Nucleation of superconductivity at a surface in a stepped magnetic field

The linearized Ginzburg–Landau operator H = −∂²/∂x² + (−i∂/∂y − A(x))² + V(x) acts in the continuum half-plane, with ∂ψ/∂x = 0 at x = 0. The field B = A′ is 0 for 0 < x < 2 and 1 for x > 2, and A(0) = 0. V is 0.5 for 0 < x < 2, and otherwise 0. Enclose E, the bottom of the spectrum.

Bounds are rounded outwards (lower ones down, upper ones up), and the least values of G and the parabolas' minima are rounded down. Gaps come from the printed numbers.

Here A = 0 and x − 2 in turn. For ψ = e^(iky)f(x), the potential for f is (A − k)² + V, with lowest level E(k).

From above, take f = 16 − x² on 0 < x < 4, and 0 elsewhere.
x | ∫f² | ∫f′² | ∫Af² | ∫A²f²
0 to 2 | 6496/15 | 32/3 | 0 | 0
2 to 4 | 1696/15 | 224/3 | 928/15 | 5504/105
The best k is ⟨A⟩ ≈ 0.1133, with energy 0.1563 + 0.0960 − 0.0128 + 0.3965 (the last from V), so E ≤ 0.636.

At k = 0.1, for any continuous F, expanding ∫(f′ + Ff)² ≥ 0 bounds E(k) by the least of G = F′ − F² + (A − 0.1)² + V.
x | F | G | least
0 to 0.25 | 0.08x | 0.59 − 0.0064x² | 0.589
0.25 to 0.5 | 0.08x | 0.59 − 0.0064x² | 0.588
0.5 to 0.75 | 0.08x | 0.59 − 0.0064x² | 0.586
0.75 to 1 | 0.08x | 0.59 − 0.0064x² | 0.583
1 to 1.25 | 0.08x | 0.59 − 0.0064x² | 0.580
1.25 to 1.5 | −0.05 + 0.12x | 0.6275 + 0.012x − 0.0144x² | 0.613
1.5 to 1.75 | −0.05 + 0.12x | 0.6275 + 0.012x − 0.0144x² | 0.604
1.75 to 2 | −0.05 + 0.12x | 0.6275 + 0.012x − 0.0144x² | 0.593
2 to 2.25 | −1.25 + 0.72x | 3.5675 − 2.4x + 0.4816x² | 0.605
2.25 to 2.5 | −1.34 + 0.76x | 3.3744 − 2.1632x + 0.4224x² | 0.606
2.5 to 2.75 | −1.34 + 0.76x | 3.3744 − 2.1632x + 0.4224x² | 0.604
2.75 to 3 | −1.23 + 0.72x | 3.6171 − 2.4288x + 0.4816x² | 0.580
above 3 | −1.77 + 0.9x | 2.1771 − 1.014x + 0.19x² | 0.845
The boundary term has the right sign, as F(0) = 0 ≥ 0, so E(0.1) ≥ 0.580, against an uncertified estimate of 0.612.

Outside −2.5 ≤ k ≤ 2.5, |A − k| ≥ 2.5 for 0 ≤ x ≤ 2. Any zero of A − k then has 2.5 magnetic lengths of uniform field on each side. Cut out with Neumann ends, that oscillator starts above 0.98|B|, and the potential is higher everywhere else, so E(k) ≥ 0.98. In between, E(k) − k² is a minimum of functions linear in k, so it's concave and lies above its chords. Fine step potentials bound E(k) at each node:
k | E(k) ≥ | parabola below E back to the last node (rounded) | its minimum
−2.5 | 7.045 | – | –
−0.4 | 0.842 | k² − 0.0538k + 0.6605 | 0.842 at −0.4
0.1 | 0.611 | k² − 0.1620k + 0.6172 | 0.610 at 0.08
0.16 | 0.612 | k² − 0.2433k + 0.6253 | 0.610 at 0.122
0.4 | 0.666 | k² − 0.3350k + 0.6400 | 0.611 at 0.17
1 | 0.920 | k² − 0.9767k + 0.8967 | 0.658 at 0.49
1.7 | 0.994 | k² − 2.5943k + 2.5143 | 0.831 at 1.30
2.5 | 0.999 | k² − 4.1938k + 5.2334 | 0.836 at 2.10
The weakest stretch, 0.1 to 0.16, gives E ≥ 0.610.

Finite elements at k = 0.121 give E ≤ 0.611461. Adding nodes where the bound is weakest, with each E(k) bounded to five places:
nodes | weakest k | lower | gap/max abs(B) | seconds
2 | 0.60 | −2.6 | 3.2 | 0.4
4 | 1.72 | 0.39 | 0.22 | 0.8
7 | 0.16 | 0.6082 | 0.0033 | 1
10 | 0.08 | 0.611418 | 4.3e-5 | 2
With 10 nodes, the parabolas stay above the unrounded upper bound outside [−0.4, 0.13], so any minimizing k lies there.

At k = 0.121, ⟨x⟩ ≈ 1.29, ⟨(A − k)²⟩ ≈ 0.0906 and E″ ≈ 1.6, and the regions hold 0.7751 and 0.2249 of the state (uncertified). The band dips at least 0.388 below the bulk Landau level 1.